Stark shift of isoxazole-4-carbaldehyde at 15 kV/cm

Treat isoxazole-4-carbaldehyde (SMILES O=Cc1cnoc1), with the dihedral C(also bonded to H and O)–C–C–O near 180°, as a rigid rotor with principal axes a, b and c, ignoring nuclear spin and any torsion or inversion (whose tunnelling can average away a component of a real dipole). Its calculated dipole (B3LYP/def2-SVPD) is 0.26 D along the a axis and 2.68 D along the b axis. With no angular momentum about the field, a state is a function of the field's direction n = (x, y, z) in the frame (a, b, c). In GHz, with its rounded rotational constants, a coupling of 0.5034 per D·kV/cm and L = −i n×∇ on the unit sphere,

H = 8.37 L_x² + 1.99 L_y² + 1.6 L_z² − 2x − 20.2y.

Bound its lowest eigenvalue E, and how well 15 kV/cm orients the dipole. All claims are about this model, not about experiment.

Bounds, including derived ones and any figure marked "at least", are rounded outwards (lower ones down, upper ones up), and the field term's minimum is rounded down. Gaps and percentages come from the printed bounds.

The field term alone gives E ≥ −20.2988. To use the kinetic energy, take Barta's bound E ≥ min Hψ/ψ with ψ = exp(k·n). The linear part of this local energy is (3.59k_x − 2)x + (9.97k_y − 20.2)y, when k_z = 0, and the rest is −8.37(n×k)_x² − 1.99(n×k)_y² − 1.6(n×k)_z². Cancelling the linear part, with k ≈ (0.557, 2.03, 0), proves E ≥ −35.0, worse than before. The better choice k = (0.2, 0.94, 0) has

Hψ/ψ ≈ −1.282x − 10.828y − 1.414x² + 0.602xy − 0.064y² − 7.475z².

Add 7.48(x² + y² + z² − 1), which is zero, and complete the squares:

6.066(x + 0.04959y − 0.1057)² + 7.401(y − 0.7272)² + 0.004668z² − 11.462.

Done in exact fractions, this gives E ≥ −11.47.

From above, k = (0.2, 1.35, 0) has |⟨n⟩| = coth 2|k| − 1/(2|k|) = 0.64218, with |k| = 1.3647, and energy (0.64218/1.3647)(1.795·0.2² + 4.985·1.35² − 2·0.2 − 20.2·1.35). Hence E ≤ −8.71.

For a convergent ladder, keep the spherical harmonics up to J, and within the rest replace the field term by its minimum, about −20.2988. That lowers H and leaves only shell J + 1 coupled; higher shells lie above 1.6(J + 2)(J + 3) − 20.2988. At J = 0 the coupled levels solve E = −2²/[3(−16.71 − E)] − 20.2²/[3(−10.33 − E)], the rest of shell 1 lies at −9.94, and the bound is the least of all these.

J | lower | Ritz (upper) | gap/|E| | time
0 | −19 | 0 | 211% | 7 ms
1 | −12.8 | −7.7 | 57% | 5 ms
2 | −9.14 | −8.87 | 3.0% | 6 ms
3 | −8.9877 | −8.9789 | 0.098% | 7 ms
4 | −8.98424 | −8.98404 | 0.0022% | 8 ms
5 | −8.9841786 | −8.9841760 | 2.9×10⁻⁵% | 9 ms
6 | −8.9841781 | −8.9841779 | 2.2×10⁻⁶% | 10 ms

So the exponentials miss E by 28% from below and 3.1% from above, and the ladder passes them at J = 2 and J = 2. Second-order perturbation theory, −(2²/3.59 + 20.2²/9.97)/3 = −14.01, is too low by at least 5.0. Harmonic libration about the field, with quanta 8.060 and 18.37, gives half their sum less 20.2988, or −7.084, too high by at least 1.9. Taken alone, the dipole along a gives [−0.34716, −0.34715] and the dipole along b gives [−8.8788, −8.8787]; their sum is too low by at least 0.24.

E is concave in the field, and its slope against the relative field is −√(2² + 20.2²)⟨cos⟩, for the angle between dipole and field. At 14.85 and 15.15 kV/cm it is at least −8.84988 and −9.11887, against at most −8.98417 midway. So (−8.84988 + 8.98417)/0.01 ≤ √(2² + 20.2²)⟨cos⟩ ≤ (−8.98417 + 9.11887)/0.01, and for isoxazole-4-carbaldehyde ⟨cos⟩ lies in [0.6615, 0.6636]. The last Ritz state has ⟨n⟩ = (0.105, 0.655, 0), uncertified, for a dipole along (0.099, 0.995, 0). The next eigenvalue of this H, 3.59 above E without a field, lies in [−1.744368, −1.744367] by the last row's matrices, which is 7.23980 to 7.23982 above it.

Gaps and ratios use the printed bounds unless stated. Intermediate decimals and uncertified values are each rounded from full precision, but the libration estimate uses the printed ones. The comparisons with E use the table's best bounds, which are tighter than the worked exponentials'.